CH⁶⁺ at a bond length of 4, 5gπ state: a lower bound for an excited state, by cutting at its nodes

An electron moves around two fixed nuclei on the z axis: A, of charge 6, at z = −2, and B, of charge 1, at z = 2. Its distances are a from A and b from B. In atomic units, without the constant Coulomb energy between A and B,
  H = −∇²/2 + V, with V = −6/a − 1/b.
Use the prolate spheroidal coordinates λ = (a + b)/4 and μ = (a − b)/4, and let p = λ² − μ², so that λ ≥ 1, −1 ≤ μ ≤ 1 and V = 5μ/(2p) − 7λ/(2p). The eigenfunctions with angular momentum 1 about the axis can be taken to be (x + iy) times a function of λ times a function of μ. E is the energy of the one with no nodes in λ and three nodes in μ, named here by its united-atom limit. Numerically, E ≈ −1.04649 (computed). The task is to prove E ≥ −1.05 without a basis set.

With the factor x + iy taken out, 8p(H + 1.05) acts as the sum of
  L = −(λ² − 1)∂²/∂λ² − 4λ∂/∂λ + 8.4λ² − 28λ and
  M = −(1 − μ²)∂²/∂μ² + 4μ∂/∂μ + 20μ − 8.4μ².
Let F be L's eigenvalue with no nodes, and G be M's with three nodes. If −1.05 is replaced by a higher energy, F + G falls, because p > 0, and it vanishes at E. So the claim is that F + G ≥ 0. Numerically F ≈ −16.0949 and G ≈ 16.1660, so the two lower bounds can afford to lose 0.0711 between them.

To bound an eigenvalue with n nodes, cut the range at any n points. Vanishing there is n conditions, so by the min–max principle the eigenvalue is at least the lowest of the pieces' own lowest eigenvalues, for functions that vanish at the cuts. Nothing is lost if the cuts are at the true nodes. By Barta's inequality, a piece's lowest eigenvalue is at least the infimum of w = Lφ/φ, or Mφ/φ, for any smooth φ that is positive inside it. Take φ to be exp(−S) times a factor that vanishes at the cuts, with separate coefficients in S on each piece. Each round works on one variable, and first tries moving its cuts, if any are free to move. If there are none, or that wins back too little of the loss, it adds a term instead. The terms to try are drawn at random from a short list, with some constants sized from the computed mean of λ. They are judged by the total over the pieces, since moving the cuts can share out a gain. Optimized values are only computed. The losses come from the printed numbers, as does the final percentage, which is rounded up.

λ needs no cut.
On λ ≥ 1, with φ = exp(−αλ),
  w = −α²(λ² − 1) + (4α − 28)λ + 8.4λ².
The best choice is α ≈ 1.56, for which inf w ≈ −17.41.

First cut μ at the nodes of the united atom's spherical harmonic, μ = −0.65, 0 and 0.65.
On −1 ≤ μ ≤ −0.65, with φ = (−0.65 − μ) exp(−αμ),
  w = −α²(1 − μ²) + (20 − 4α)μ − 8.4μ² − 2α(1 − μ²)/(−0.65 − μ) − 4μ/(−0.65 − μ).
The best choice is α ≈ 2.25, for which inf w ≈ −8.0.
On −0.65 ≤ μ ≤ 0, with φ = −μ(0.65 + μ) exp(−αμ),
  w = −α²(1 − μ²) + (20 − 4α)μ − 8.4μ² + (−2 + 2.6μ + 10μ²)/(μ(0.65 + μ)) − 2α(1 − μ²)(−0.65 − 2μ)/(μ(0.65 + μ)).
The best choice is α ≈ 1.53, for which inf w ≈ 9.4.
On 0 ≤ μ ≤ 0.65, with φ = μ(0.65 − μ) exp(−αμ),
  w = −α²(1 − μ²) + (20 − 4α)μ − 8.4μ² − (−2 − 2.6μ + 10μ²)/(μ(0.65 − μ)) + 2α(1 − μ²)(0.65 − 2μ)/(μ(0.65 − μ)).
The best choice is α ≈ −0.713, for which inf w ≈ 22.9.
On 0.65 ≤ μ ≤ 1, with φ = (μ − 0.65) exp(−αμ),
  w = −α²(1 − μ²) + (20 − 4α)μ − 8.4μ² + 2α(1 − μ²)/(μ − 0.65) + 4μ/(μ − 0.65).
The best choice is α ≈ −1.55, for which inf w ≈ 28.2.

Round 1. The bounds lose 1.3 on F and 24 on G, so work on G. The lowest piece is −1 ≤ μ ≤ −0.65. A piece's level rises as it shrinks, so adjust the cuts numerically, towards equal bounds. Rounded, the new cuts are at μ = −0.8395, −0.4407 and 0.2206, and inf w on the pieces is 15.50, 15.48, 15.49 and 15.49.

Round 2. The bounds lose 1.3 on F and 0.69 on G, so work on F. The best S is about 1.6λ, for which w is −14.1, −16.2, −17.3, 2.6 and 131.6 at λ = 1.1, 1.4, 2, 3.7 and 6.9. Try another term in S:
  term | inf w
  1/λ | −16.518
  1/(3 + λ) | −16.328
  ln(3 + λ) | −16.792
Keep 1/(3 + λ), so that S = αλ + β/(3 + λ).

Round 3. The bounds lose 0.23 on F and 0.69 on G, so work on G. An attempt to move the cuts gains little. The piece whose bound is furthest below its own computed level is −0.4407 ≤ μ ≤ 0.2206, where the best S is about 0.76μ, for which w is 65.46, 17.26, 15.53, 17.29 and 25.85 at μ = −0.41, −0.26, −0.11, 0.04 and 0.17. Try another term in S:
  term | inf w on each piece
  ln(2 + μ) | 15.95, 15.79, 16.64, 15.65
  1/(2 + μ) | 15.94, 15.76, 16.78, 15.66
  ln(1 + μ²) | 15.86, 15.96, 16.35, 15.85
  1/(2 − μ) | 16.00, 15.91, 16.14, 15.56
  μ⁴ | 15.95, 15.74, 16.10, 15.55
Keep 1/(2 + μ), which has the highest total, so that S = αμ + β/(2 + μ).

Round 4. The bounds lose 0.23 on F and 0.51 on G, so work on G. The lowest piece is 0.2206 ≤ μ ≤ 1. A piece's level rises as it shrinks, so adjust the cuts numerically, towards equal bounds. Rounded, the new cuts are at μ = −0.8394, −0.4415 and 0.2345, and inf w on the pieces is 15.909, 15.893, 15.899 and 15.901.

Round 5. The bounds lose 0.23 on F and 0.27 on G, so work on G. An attempt to move the cuts gains little. The piece whose bound is furthest below its own computed level is −0.4415 ≤ μ ≤ 0.2345, where the best S is about 1.764μ + 3.9/(2 + μ), for which w is 35.88, 16.14, 16.13, 16.69 and 17.04 at μ = −0.41, −0.26, −0.1, 0.05 and 0.18. Try another term in S:
  term | inf w on each piece
  μ⁶ | 16.024, 16.103, 16.008, 16.042
  ln(2 − μ) | 16.023, 16.123, 16.381, 16.064
  1/(2 − μ) | 16.024, 16.126, 16.370, 16.058
  ln(1 + μ²) | 16.029, 16.135, 16.438, 16.081
  μ⁴ | 16.012, 16.111, 16.177, 16.063
Keep ln(1 + μ²), which has the highest total, so that S = αμ + β/(2 + μ) + γ ln(1 + μ²).

Round 6. The bounds lose 0.23 on F and 0.14 on G, so work on F. The best S is about 2.786λ + 26.8/(3 + λ), for which w is −15.53, −16.17, −16.21, −14.75 and −15.60 at λ = 1.1, 1.4, 2, 3.7 and 6.9. Try another term in S:
  term | inf w
  ln(3 + λ) | −16.1270
  λ³ | not tried, as it would send w to −∞ for large λ
  1/(1 + λ) | −16.1039
Keep 1/(1 + λ), so that S = αλ + β/(3 + λ) + γ/(1 + λ).

Round 7. The bounds lose 0.0090 on F and 0.14 on G, so work on G. The lowest piece is −1 ≤ μ ≤ −0.8394. A piece's level rises as it shrinks, so adjust the cuts numerically, towards equal bounds. Rounded, the new cuts are at μ = −0.83985, −0.44249 and 0.23869, and inf w on the pieces is 16.1518, 16.1511, 16.1519 and 16.1515.

The bounds are now about −16.1039 and 16.1511, whose sum is safely positive. So it is enough to prove F ≥ −16.13 and G ≥ 16.13. On each piece, try subsets of the terms, and keep the fewest that leave room for rounding. Round their coefficients one at a time, optimizing the rest again. With these rounded coefficients, each piece's inequality is one for a polynomial on an interval, and is proved by Bernstein subdivision:
  λ ≥ 1: φ = exp(−S) with S = 2.57λ + 7/(3 + λ) + 5/(1 + λ) gives w ≥ −16.13
  −1 ≤ μ ≤ −0.83985: φ = (−0.83985 − μ) exp(−S) with S = 28.7μ + 1.8/(2 + μ) + 22 ln(1 + μ²) gives w ≥ 16.13
  −0.83985 ≤ μ ≤ −0.44249: φ = (0.83985 + μ)(−0.44249 − μ) exp(−S) with S = 4.745μ + 0.24/(2 + μ) + 1.4 ln(1 + μ²) gives w ≥ 16.13
  −0.44249 ≤ μ ≤ 0.23869: φ = (0.23869 − μ)(0.44249 + μ) exp(−S) with S = 3.25μ + 9.8/(2 + μ) − 0.75 ln(1 + μ²) gives w ≥ 16.13
  0.23869 ≤ μ ≤ 1: φ = (μ − 0.23869) exp(−S) with S = −0.93μ + 1.1 ln(1 + μ²) gives w ≥ 16.13
Hence F + G ≥ 0, and E ≥ −1.05, which is within 0.34% of the computed E.